Quantum energy of a crystal with the Heusler structure at T = 1/4

An infinite crystal has lattice vectors (0, 2, 2), (2, 0, 2) and (2, 2, 0), with A of mass 4 at (0, 0, 0), B of mass 1 at (1, 1, 1), (3, 3, 3) and C of mass 8 at (2, 2, 2). Each pair along a unit vector n has energy ½κ(n·(u − u′))² in its displacements, with κ = 3 at distance √3 and κ = 2 at distance 2. With ħ and Boltzmann's constant 1, bound W, the excess of the quantum over the classical mean energy per mode.

Bounds are rounded outwards (lower ones down, upper ones up), and the gaps between them come from the printed numbers.

W is the mean of g = T(y coth y − 1), y = 2√x, over the eigenvalues x = ω² of D, the matrix of force constants with each row divided by the mass of its site. As a sum of 2Tx/(x + ν²) over Matsubara frequencies ν, g(x) has derivatives of alternating sign. Since (a − b)² ≤ 2a² + 2b² for each spring, x is at most twice the highest ω² of one atom with the rest clamped, so x ≤ 24.

Site A has eight springs of 3 to mass 1 and six springs of 2 to mass 8, so its own block of D has eigenvalues 3, 3, 3 and it adds to tr D² 3×3² + 8×9/4 + 6×1/8 = 183/4.
Each of the two sites B has four springs of 3 to mass 8, four springs of 3 to mass 4 and six springs of 2 to mass 1, so its own block of D has eigenvalues 12, 12, 12 and it adds to tr D² 3×12² + 4×9/8 + 4×9/4 + 6×4 = 939/2.
Site C has eight springs of 3 to mass 1 and six springs of 2 to mass 4, so its own block of D has eigenvalues 3/2, 3/2, 3/2 and it adds to tr D² 3×(3/2)² + 8×9/8 + 6×1/8 = 33/2.

For k = 0, 1, …, the moments mₖ = ⟨xᵏ⟩ begin 1, 57/8, 1335/16, 17913/16, 126539/8, 58977679/256, 1755545631/512. The means of (24 − x)xᵏ begin 135/8, 1401/16, 14127/16, 88417/8, 38204273/256, 1075382961/512.

A Gauss, Radau or Lobatto rule replaces the spectrum by a few weighted nodes with the same moments up to order K, fixing none, one or both ends of x's range as nodes. The others are the roots of a polynomial that is orthogonal under the weight which vanishes at those ends. The rule integrates a Hermite interpolant of g, whose remainder has one sign, so rules with a node at 0 give lower bounds and the others upper bounds.
K = 1: Lobatto gives (45/64) g(0) + (19/64) g(24), so W ≥ 0.652.
   Gauss gives g(57/8), so W ≤ 1.085.
K = 2: Radau gives (697/1780) g(0) + 0.6084 g(445/38), so W ≥ 0.888.
   Radau gives 0.8971 g(467/90) + (697/6772) g(24) ≈ 0.7977 + 0.2264, so W ≤ 1.025.
K = 3: Lobatto gives 0.3413 g(0) + 0.6240 g(4709/467) + 0.03471 g(24) ≈ 0 + 0.835 + 0.076, so W ≥ 0.911.
   Gauss, from the roots of 2788x² − 44806x + 86619, gives 0.5787 g(2.248) + 0.421345 g(13.8235) ≈ 0.2913 + 0.6779, so W ≤ 0.970.
K = 4: Radau, from the roots of 86619x² − 1645679x + 5661187, gives 0.2054 g(0) + 0.4397 g(4.511) + 0.35488 g(14.488) ≈ 0 + 0.3572 + 0.5867, so W ≥ 0.943.
   Radau, from the roots of 617163x² − 9317751x + 16057435, gives 0.5458 g(1.984) + 0.44636 g(13.114) + 0.0078625 g(24) ≈ 0.251 + 0.697 + 0.017, so W ≤ 0.965.

Gaps are relative to the last row's midpoint, W ≈ 0.958, and some odd K are skipped.
K | W ≥ | W ≤ | gap/W
5 | 0.949 | 0.960 | 1.1%
6 | 0.9565 | 0.9594 | 0.30%
7 | 0.9570 | 0.9586 | 0.17%
8 | 0.95765 | 0.95833 | 0.071%
10 | 0.957962 | 0.958062 | 0.010%
12 | 0.958023 | 0.958042 | 0.0020%
These rules and 12 exact moments took 2 s. The Wigner–Kirkwood series begins 19/8 − 89/12 + 1706/45 − 144616/675 ≈ −181.4, with growing terms. At K = 8, knowing only x ≤ 48 gives W ≤ 0.95843, and having no ceiling W ≤ 0.95851, which multiply the gap by 1.1 and 1.3.

Taking diagonal elements on C alone, with moments 1, 3/2, 11/2, 423/8, 22355/32, 636761/64, …, bounds its kinetic energy per coordinate: 0.2949831 ≤ ⟨p²/2m⟩ ≤ 0.2949889, where classically it is 1/8.